Building Bazley's bound for ¹Σ⁺, ³Σ⁺ and ³Π in Li₂H⁵⁺ (line, R = 1 bohr)

Two electrons move in the continuum around fixed nuclei: Li(1), Li(2) and H lie on a line in that order, with spacing R, where R = 1. In atomic units Ĥ = h₁ + h₂ + 1/r₁₂, with h = −∇²/2 − 3/r_Li(1) − 3/r_Li(2) − 1/r_H. Energies omit the nuclear repulsion, 3/1 + 9/1 + 3/2 = 13.5. The point group is C∞v, of whose rotations about the z axis only multiples of 45° are used to sort the states. In each of the sectors ¹Σ⁺ (totally symmetric), ³Σ⁺ and ³Π (transforming like x), the levels are E₀ ≤ E₁ ≤ …, with each multiplet counted once. Which configurations carry the lower bound on E₀?

Bounds are rounded outwards (lower ones down, upper ones up). Gaps and percentages come from the printed numbers.

The states of h below −1.23 are counted by the eigenvalues above 1 of its Birman–Schwinger kernel. Expanding that in 1950 Sturmians, with a bound on the rest, shows that eigenvalue number 30 is at most 0.977, so there are only 29: 9×σ + 6×π + 3×δ + φ. Gaussian orbitals |i⟩ approximate those, and 3×σ + 2×π more, marked °, allow for correlation. Bounds on their residuals prove h ≥ Σ eᵢ|i⟩⟨i| − 1.23(1 − P), where P projects on all 36. These are the main ones used below, with their radius about the centre of charge, their mean inverse distance from each kind of centre (which shows where they sit) and their e:

orbital | √⟨r²⟩ | ⟨1/r_Li(1)⟩ | ⟨1/r_Li(2)⟩ | ⟨1/r_H⟩ | e
1σ | 0.650 | 1.80 | 2.36 | 0.78 | −8.948
2σ | 0.838 | 2.36 | 1.86 | 0.77 | −7.087
1π | 1.17 | 0.95 | 1.05 | 0.65 | −4.101
3σ | 1.47 | 0.68 | 1.12 | 1.47 | −3.874
4σ | 1.6 | 0.93 | 0.78 | 0.66 | −3.155
5σ | 1.9 | 0.87 | 0.77 | 0.47 | −2.757
2π | 1.7 | 0.75 | 0.74 | 0.66 | −2.692
3π | 2.5 | 0.52 | 0.57 | 0.43 | −2.101
6σ | 2.8 | 0.41 | 0.57 | 0.59 | −1.931
6π | 4.2 | 0.32 | 0.35 | 0.29 | −1.264
10σ° | 1.9 | 0.82 | 1.72 | 0.92 | −1.010
12σ° | 2.0 | 2.04 | 1.02 | 0.70 | −0.452
8π° | 2.1 | 0.92 | 1.35 | 0.62 | −0.129

Without repulsion a configuration has its bare energy, the sum of its e. A state with an electron outside P is only known to lie above −8.948 − 1.23 = −10.178, a ceiling on every bound from these orbitals. Bazley's projection restores part of the repulsion: by Cauchy–Schwarz, 1/r₁₂ is at least the operator that is (Q r₁₂ Q)⁻¹ on a set Q of configurations and 0 elsewhere, so that replacement lowers every level. A bound is set either by an eigenvalue of the matrix inside Q or by something left outside. Q starts from the lowest configuration. Each later step adds the lowest one outside if that holds the bound down, and otherwise the one that gains most at that step. The first few give a certificate: with their bare energies D on a diagonal and a rounded matrix M ≥ Q r₁₂ Q, completing squares in D + M⁻¹ − x leaves as many negative ones as there are eigenvalues below x. That is done with the exact M⁻¹ and shown rounded, without terms under 0.0005, and rounding M and x can leave it a little below the table's row for the same configurations. The conclusions use each table's last row, and not these short certificates.

¹Σ⁺ has 12·13/2 (σ⊗σ) + 8·9/2 (π⊗π) + 3·4/2 (δ⊗δ) + 1·2/2 (φ⊗φ) = 121 configurations. From above, 256 correlated Gaussians give −16.4028, which leaves 1.4932 to recover from bare (1σ)².

added to Q | its bare energy | bound set by | E₀ ≥ | recovered
(1σ)² | −8.948 − 8.948 = −17.896 | Q's matrix | −16.686 | 81.0%
(2σ)² | −7.087 − 7.087 = −14.174 | Q's matrix | −16.625 | 85.1%
1σ 3σ | −8.948 − 3.874 = −12.822 | Q's matrix | −16.600 | 86.8%
1σ 10σ° | −8.948 − 1.010 = −9.958 | Q's matrix | −16.589 | 87.5%
1σ 6σ | −8.948 − 1.931 = −10.879 | Q's matrix | −16.575 | 88.5%
1σ 4σ | −8.948 − 3.155 = −12.103 | Q's matrix | −16.565 | 89.1%
(1π)² | −4.101 − 4.101 = −8.202 | Q's matrix | −16.559 | 89.5%
all 121 |  | Q's matrix | −16.488 | 94.3%

For the first three, with x = −16.602:

rows of M | rows of M⁻¹, to four decimals | diagonal of D + M⁻¹ − x
0.827  −0.236  −0.190 | 1.3238  0.2921  0.1360 | 0.0298
−0.236  0.994  0.162 | 0.2921  1.0885  −0.0805 | 3.5165
−0.190  0.162  1.501 | 0.1360  −0.0805  0.6921 | 4.4721

The quadratic form is about 4.472(v₃ + 0.030v₁ − 0.018v₂)² + 3.515(v₂ + 0.084v₁)² + 0.0010v₁². Outside Q nothing is below 1σ 2σ at −16.035, so E₀ ≥ −16.602, against the table's −16.600.

³Σ⁺ has 12·11/2 (σ⊗σ) + 8·7/2 (π⊗π) + 3·2/2 (δ⊗δ) = 97 configurations. From above, 256 correlated Gaussians give −15.0861, which leaves 0.9489 to recover from bare 1σ 2σ.

added to Q | its bare energy | bound set by | E₀ ≥ | recovered
1σ 2σ | −8.948 − 7.087 = −16.035 | Q's matrix | −15.186 | 89.5%
2σ 3σ | −7.087 − 3.874 = −10.961 | Q's matrix | −15.166 | 91.6%
2σ 10σ° | −7.087 − 1.010 = −8.097 | Q's matrix | −15.160 | 92.2%
2σ 6σ | −7.087 − 1.931 = −9.018 | Q's matrix | −15.152 | 93.1%
1σ 5σ | −8.948 − 2.757 = −11.705 | Q's matrix | −15.145 | 93.8%
2σ 5σ | −7.087 − 2.757 = −9.844 | Q's matrix | −15.142 | 94.1%
1σ 12σ° | −8.948 − 0.452 = −9.400 | Q's matrix | −15.139 | 94.4%
all 97 |  | Q's matrix | −15.109 | 97.6%

For the first three, with x = −15.161:

rows of M | rows of M⁻¹, to four decimals | diagonal of D + M⁻¹ − x
1.177  −0.230  −0.104 | 0.8791  0.1224  0.0630 | 0.0051
−0.230  1.752  −0.194 | 0.1224  0.5946  0.0701 | 4.7946
−0.104  −0.194  1.827 | 0.0630  0.0701  0.5584 | 7.6224

The quadratic form is about 7.622(v₃ + 0.008v₁ + 0.009v₂)² + 4.794(v₂ + 0.025v₁)² + 0.0015v₁². Outside Q nothing is below 1σ 3σ at −12.822, so E₀ ≥ −15.161, against the table's −15.160.

³Π has 12·8 (σ⊗π) + 8·3 (π⊗δ) + 3·1 (δ⊗φ) = 123 configurations. From above, 256 correlated Gaussians give −12.1810, which leaves 0.8680 to recover from bare 1σ 1π.

added to Q | its bare energy | bound set by | E₀ ≥ | recovered
1σ 1π | −8.948 − 4.101 = −13.049 | Q's matrix | −12.281 | 88.5%
1σ 3π | −8.948 − 2.101 = −11.049 | Q's matrix | −12.264 | 90.4%
2σ 2π | −7.087 − 2.692 = −9.779 | Q's matrix | −12.257 | 91.2%
1σ 8π° | −8.948 − 0.129 = −9.077 | Q's matrix | −12.250 | 92.1%
1σ 6π | −8.948 − 1.264 = −10.212 | Q's matrix | −12.242 | 93.0%
1π 3σ | −4.101 − 3.874 = −7.975 | Q's matrix | −12.236 | 93.7%
1π 4σ | −4.101 − 3.155 = −7.256 | Q's matrix | −12.232 | 94.1%
all 123 |  | Q's matrix | −12.203 | 97.5%

For the first three, with x = −12.258:

rows of M | rows of M⁻¹, to four decimals | diagonal of D + M⁻¹ − x
1.303  −0.301  −0.177 | 0.7999  0.0969  0.0738 | 0.0089
−0.301  2.403  0.108 | 0.0969  0.4290  −0.0164 | 1.6380
−0.177  0.108  1.776 | 0.0738  −0.0164  0.5714 | 3.0504

The quadratic form is about 3.050(v₃ + 0.024v₁ − 0.005v₂)² + 1.638(v₂ + 0.059v₁)² + 0.0013v₁². Outside Q nothing is below 1σ 2π at −11.640, so E₀ ≥ −12.258, against the table's −12.257.

Taking out of the full Q every configuration with an orbital of one symmetry lowers the bounds by:

orbitals | ¹Σ⁺ | ³Σ⁺ | ³Π
σ | 1.408 (to bare (1σ)²) | 0.926 (to bare 1σ 2σ) | 0.846 (to bare 1σ 1π)
π | 0.033 | 0.006 | 0.846 (to bare 1σ 1π)
δ | under 0.001 | under 0.001 | 0.005
φ | under 0.001 | unused | 0.001

The full bounds took 22 s. In the vector that attains each (uncertified), the slack comes from the projected repulsion and from replacing h by e. Those two parts reach from the unrounded bound up to that vector's own true energy, and so need not add up to the gap to the Gaussians' upper bound. That gap is also given relative to the ionization energy (the ion's ground energy, from a separate trial function, less this level's upper bound: −8.944 + 16.402 = 7.458 for ¹Σ⁺, −8.944 + 15.086 = 6.142 for ³Σ⁺, −8.944 + 12.181 = 3.237 for ³Π).

sector | leading weights | true − projected repulsion | ⟨h₁ + h₂⟩ − bare | gap
¹Σ⁺ | (1σ)² 0.981, (2σ)² 0.011, 1σ 2σ 0.0026 | 1.4188 − 1.3324 = 0.0864 | 0.0096 | 0.0852 (1.1%)
³Σ⁺ | 1σ 2σ 0.997, 2σ 3σ 0.00095, 1σ 5σ 0.00040 | 0.9275 − 0.9123 = 0.0152 | 0.0090 | 0.0229 (0.37%)
³Π | 1σ 1π 0.989, 1σ 3π 0.0071, 2σ 2π 0.00099 | 0.8361 − 0.8178 = 0.0183 | 0.0067 | 0.0220 (0.68%)